Which solvable potential comes closest to a string-breaking potential for bottom–charm mesons?

In the continuum in three dimensions, H = −0.4∇² + V(r), in GeV and GeV⁻¹, for a reduced mass of 1.25, with V(r) = −0.5/r + 2(1 − e^(−0.1r)). With n radial nodes, bound the levels (n = 2, ℓ = 1), (n = 3, ℓ = 0), (n = 0, ℓ = 6) and (n = 2, ℓ = 3) by pointwise comparison with solvable potentials. Errors, in brackets, are relative to the binding energy below V(∞) = 2.

Bounds are rounded outwards (lower ones down, upper ones up). Errors and the gap come from the printed numbers.

Let U be V plus the centrifugal term. If U − W ≥ c everywhere, min–max puts each level above c plus W's level, and U − W ≤ c puts it below. Each c is proved in interval arithmetic, for rounded parameters. Only some of the forms tried are listed. On each side the last is the best, leaving aside any that barely improves on a simpler one. Errors are measured from the middle of the node count's interval.

For n = 2, ℓ = 1, U = −0.5/r + 2(1 − e^(−0.1r)) + 0.8/r², and a validated node count gives 1.1356 < E < 1.1357.
- The Coulomb form, W = 0.4[s(s − 1)/r² − b/r], has the level 0.4[−b²/(2n + 2s)²]. With s = 2 and b = 7.34: W = 0.8/r² − 2.936/r and U − W ≥ 1.2654, tightest at r ≈ 4.3. Adding 0.4[−(7.34/8)²] ≈ −0.3367 gives E ≥ 0.928 (24%).
- The Pöschl–Teller form, W = 0.4[α²s(s − 1)/sinh²(αr) − α²b(b + 1) sech²(αr)], has the level 0.4[−α²(b − s − 2n)²] if b > s + 2n. With α = 0.17, s = 1.55 and b = 9.98: W = 0.0098549/sinh²(0.17r) − 1.266749424 sech²(0.17r) and U − W ≥ 1.3391, tightest at r ≈ 1.4 and 7.3. Adding 0.4[−(0.17·4.43)²] ≈ −0.2269 gives E ≥ 1.112 (2.7%).
- From below, the search found no gain from moving s away from 2 in the Coulomb form.
- The oscillator form, W = 0.4[s(s − 1)/r² + b²r²], has the level 0.4[b(4n + 2s + 1)]. With s = 2 and b = 0.145: W = 0.8/r² + 0.00841r² and U − W ≤ 0.5245, tightest at r ≈ 6.7. Adding 0.4[0.145·13] ≈ 0.7540 gives E ≤ 1.279 (17%).
- Pöschl–Teller, with α = 0.099, s = 2 and b = 20: W = 0.0078408/sinh²(0.099r) − 1.646568 sech²(0.099r) and U − W ≤ 2.0008, tightest at r ≈ 6.0 and ∞. Adding 0.4[−(0.099·14)²] ≈ −0.7684 gives E ≤ 1.233 (11%).
- The trigonometric Rosen–Morse form, W = 0.4[s(s − 1)α²/sin²(αr) − bα cot(αr)], has the level 0.4[−b²/(2n + 2s)² + α²(n + s)²] inside a wall at π/α. With α = 0.2, s = 2.85 and b = 6.25: W = 0.08436/sin²(0.2r) − 0.5 cot(0.2r) and U − W ≤ 0.9536, tightest at r ≈ 1.6 and 7.6. Adding 0.4[0.97² − (6.25/9.7)²] ≈ 0.2103 gives E ≤ 1.164 (3.3%).
- From above, the search found no gain from moving s away from 2 in the oscillator form.
The gap is 6.0%. This is how far the two best curves lie from U:
r | 1 | 3.3 | 6.9 | 8.6 | 10
probability inside r | 2% | 15% | 49% | 85% | 97%
Pöschl–Teller, below | 0.0443 | 0.0557 | 0.0016 | 0.0100 | 0.0401
trigonometric Rosen–Morse, above | 0.1340 | 0.0497 | 0.0033 | 0.0087 | 0.0622

For n = 3, ℓ = 0, U = −0.5/r + 2(1 − e^(−0.1r)), and a validated node count gives 1.2057 < E < 1.2058.
- Coulomb, with s = 1 and b = 7.38: W = −2.952/r and U − W ≥ 1.2691, tightest at r ≈ 4.4. Adding 0.4[−(7.38/8)²] ≈ −0.3404 gives E ≥ 0.928 (35%).
- Pöschl–Teller, with α = 0.23, s = 0.63 and b = 8.78: W = −0.004932396/sinh²(0.23r) − 1.816975344 sech²(0.23r) and U − W ≥ 1.2041, tightest at r ≈ 0.36 and 7.1. Adding 0.4[−(0.23·2.15)²] ≈ −0.0978 gives E ≥ 1.106 (13%).
- Oscillator, with s = 1 and b = 0.131: W = 0.0068644r² and U − W ≤ 0.6025, tightest at r ≈ 7.5. Adding 0.4[0.131·15] ≈ 0.7860 gives E ≤ 1.389 (23%).
- Pöschl–Teller, with α = 0.093, s = 1 and b = 20.9: W = −1.583493516 sech²(0.093r) and U − W ≤ 2.0008, tightest at r ≈ 6.7 and ∞. Adding 0.4[−(0.093·13.9)²] ≈ −0.6684 gives E ≤ 1.333 (16%).
- Trigonometric Rosen–Morse, with α = 0.21, s = 1.79 and b = 4.7: W = 0.024944724/sin²(0.21r) − 0.3948 cot(0.21r) and U − W ≤ 0.9746, tightest at r ≈ 0.90 and 8.7. Adding 0.4[1.0059² − (4.7/9.58)²] ≈ 0.3085 gives E ≤ 1.284 (9.9%).

For n = 0, ℓ = 6, U = −0.5/r + 2(1 − e^(−0.1r)) + 16.8/r², and a validated node count gives 1.360548 < E < 1.360549.
- Coulomb, with s = 7 and b = 13.7: W = 16.8/r² − 5.48/r and U − W ≥ 1.7181, tightest at r ≈ 7.1. Adding 0.4[−(13.7/14)²] ≈ −0.3830 gives E ≥ 1.335 (4.0%).
- Pöschl–Teller, with α = 0.11, s = 6.33 and b = 14.4: W = 0.163296276/sinh²(0.11r) − 1.0733184 sech²(0.11r) and U − W ≥ 1.67467, tightest at r ≈ 5.3. Adding 0.4[−(0.11·8.07)²] ≈ −0.31520 gives E ≥ 1.3594 (0.18%).
- Pöschl–Teller, with α = 0.09, s = 7 and b = 20.9: W = 0.13608/sinh²(0.09r) − 1.4829804 sech²(0.09r) and U − W ≤ 2, tightest at r ≈ 7.5 and ∞. Adding 0.4[−(0.09·13.9)²] ≈ −0.6260 gives E ≤ 1.374 (2.1%).
- Kratzer, with s = 11.5 and b = 35.9: W = 48.3/r² − 14.36/r and U − W ≤ 2.34398, tightest at r ≈ 7.0 and 21. Adding 0.4[−(35.9/23)²] ≈ −0.97453 gives E ≤ 1.3695 (1.4%).
- Trigonometric Rosen–Morse, with α = 0.093, s = 8.9 and b = 18.4: W = 0.243244476/sin²(0.093r) − 0.68448 cot(0.093r) and U − W ≤ 1.514911, tightest at r ≈ 5.7 and 8.9. Adding 0.4[0.8277² − (18.4/17.8)²] ≈ −0.153386 gives E ≤ 1.36153 (0.15%).

For n = 2, ℓ = 3, U = −0.5/r + 2(1 − e^(−0.1r)) + 4.8/r², and a validated node count gives 1.36645 < E < 1.36646.
- Coulomb, with s = 4 and b = 11.6: W = 4.8/r² − 4.64/r and U − W ≥ 1.5918, tightest at r ≈ 6.2. Adding 0.4[−(11.6/12)²] ≈ −0.3738 gives E ≥ 1.218 (23%).
- Pöschl–Teller, with α = 0.12, s = 3.41 and b = 14.1: W = 0.047336256/sinh²(0.12r) − 1.2263616 sech²(0.12r) and U − W ≥ 1.61532, tightest at r ≈ 3.0 and 10. Adding 0.4[−(0.12·6.69)²] ≈ −0.25780 gives E ≥ 1.3575 (1.4%).
- Kratzer, with s = 8.99 and b = 32: W = 28.73204/r² − 12.8/r and U − W ≤ 2.2917, tightest at r ≈ 5.4 and 25. Adding 0.4[−(32/21.98)²] ≈ −0.8478 gives E ≤ 1.444 (12%).
- Pöschl–Teller, with α = 0.087, s = 4 and b = 21.7: W = 0.0363312/sinh²(0.087r) − 1.491365484 sech²(0.087r) and U − W ≤ 2.0014, tightest at r ≈ 7.8 and ∞. Adding 0.4[−(0.087·13.7)²] ≈ −0.5683 gives E ≤ 1.434 (11%).
- Trigonometric Rosen–Morse, with α = 0.12, s = 5.53 and b = 12.6: W = 0.144293184/sin²(0.12r) − 0.6048 cot(0.12r) and U − W ≤ 1.3314, tightest at r ≈ 10. Adding 0.4[0.9036² − (12.6/15.06)²] ≈ 0.046602 gives E ≤ 1.379 (2.0%).

By these comparisons, the step from (n = 2, ℓ = 1) up to (n = 3, ℓ = 0) is between −0.06 and 0.18, which leaves their order open.